Ground state of 21 particles with the inverse-cube repulsion 1/r³ in a 2D harmonic trap

21 identical classical particles move in 2 dimensions, each with the energy U = ρ²/2 at distance ρ from the centre. Each of the 210 pairs adds v = 1/r³, with r the straight-line distance. Enclose the lowest energy E₀ over all configurations.

Bounds are rounded outwards (lower ones down, upper ones up). Gaps come from the printed bounds, and shares of the gap are rounded so that they add up.

The tangent in r² at r = 2.3 gives v ≥ 0.20547 − 0.023306r² (rounded outwards). As Σ_pairs r² ≤ 21 Σρ², each particle is left with U − 0.489426ρ² ≥ 0, and E₀ ≥ 43.1. A regular 21-gon at ρ = 2.68 has the distances 0.799, 1.58, 2.326, 3.019, 3.646, 4.191, 4.642, 4.989, 5.226, 5.345. Unrounded, they give v = 1.96, 0.254, 0.0795, 0.0363, 0.0206, 0.0136, 0.0100, 0.00805, 0.00701, 0.00655, with U = 3.5912, so E₀ ≤ 125.8.

The best of 600 numerical descents (one mirror line), with its particles grouped by ρ, and with distances and energies from the unrounded positions:
particles | ρ | azimuths φ (°) | nearest r | ΣU | Σv within
2 | 0.47 to 0.56 | 91 271 | 1.028 | 0.27 | 0.92
7 | 1.21 to 1.57 | 14 64 118 168 219 271 323 | 1.09 to 1.14 | 7.11 | 4.69
12 | 2.41 to 2.76 | 0 31 60 91 122 151 182 211 241 271 300 331 | 1.2 to 1.3 | 39.10 | 6.31
Pairs between rows add 6.06 (1 with 2), 1.60 (1 with 3), 11.40 (2 with 3). The total, verified and rounded up, gives E₀ ≤ 77.46.

Let K(x, x′) = Σ_m K_m(ρ, ρ′) cos m(φ − φ′). If each K_m is a positive semidefinite form in a few functions of ρ, then Σ_ij K, with i = j included, is a sum of squares. Subtracting it and sharing the one-body terms among the pairs gives E₀ ≥ 210 min [v − 2K(x, x′) + W(x) + W(x′)] with W = [U − K(x, x)]/20. With functions adapted to the trial configuration above, a semidefinite program picks K at sampled positions, and the minimum is then bounded rigorously on small cells, and far out by the growth of U. Its dual, the relaxed optimum, is a pair distribution that no configuration need have. The table gives its (uncertified) particle count and mean ρ in zones cut midway between the rows above. Gaps are relative to 21a|v′(a)| = 36.5, with a = 1.20 the median nearest distance.
functions for m = 0, 1, … | relaxed optimum | lower bound | gap | seconds
3 2 1 1 1 | 0.39 at 0.4, 16.42 at 1.4, 4.19 at 2.66 | 56.9 | 56% | 4.5
4 3 2 2 1 1 1 | 3.44 at 0.55, 11.67 at 1.76, 5.89 at 2.52 | 67.57 | 27% | 4.4
6 4 4 3 3 2 2 2 1 1 | 1.96 at 0.45, 7.71 at 1.43, 11.33 at 2.5 | 75.39 | 5.7% | 6.5
8 6 6 5 5 4 4 3 3 2 2 2 1 1 1 | 2.48 at 0.62, 7.17 at 1.49, 11.35 at 2.57 | 76.99 | 1.3% | 8.4
10 8 8 7 7 6 6 6 5 5 4 4 3 3 3 2 2 2 1 1 1 | 1.85 at 0.51, 7.42 at 1.43, 11.73 at 2.55 | 77.14 | 0.88% | 18

A harmonic costs nothing on a thin ring where its own sum vanishes. On the trial's largest row, the unrounded angles give Σ_ij cos m(φ − φ′) = 0.003, 0.001, 0.0009, 0.0003, 0.05, 0.0002, 0.1, 0.0006, 0.01, 0.04, 0.32, 142.51, 0.49, 0.06 for m = 1 to 14. Of the best kernel's gap of 0.32 (with shares from unrounded values), 14% is the trial's Σ_ij K, led by m = 7 (4%) and m = 0 (3%). Passing from sampled positions to whole cells loses 52%, and the rest is pairs above the minimum.

The number n of particles with ρ < 2 is 9 in the trial and 9.27 in the best kernel's relaxed optimum. Once n is fixed, pairs with two, one or no particles there can have separate minima. For n = 9 a new kernel gives 36 × 0.36655 + 108 × 0.36773 + 66 × 0.36858 ≥ 77.23. One more kernel is made for n = 0 to 8 together and one for n = 10 to 21 together (56 s in all), and each n takes the best bound from any kernel, the earlier ones included:
n | E, at least
0 to 6 | 77.53
7 | 77.42
8 | 77.30
9 | 77.23
10 | 77.24
11 | 77.26
12 | 77.29
13 | 77.32
14 | 77.34
15 | 77.37
16 | 77.40
17 | 77.42
18 | 77.45
19 to 21 | 77.48
Bounds above 77.46 rule out all but n = 7 to 18 for a ground state. In all, 77.23 ≤ E₀ ≤ 77.46, a gap of 0.63% against the tangent's 94%.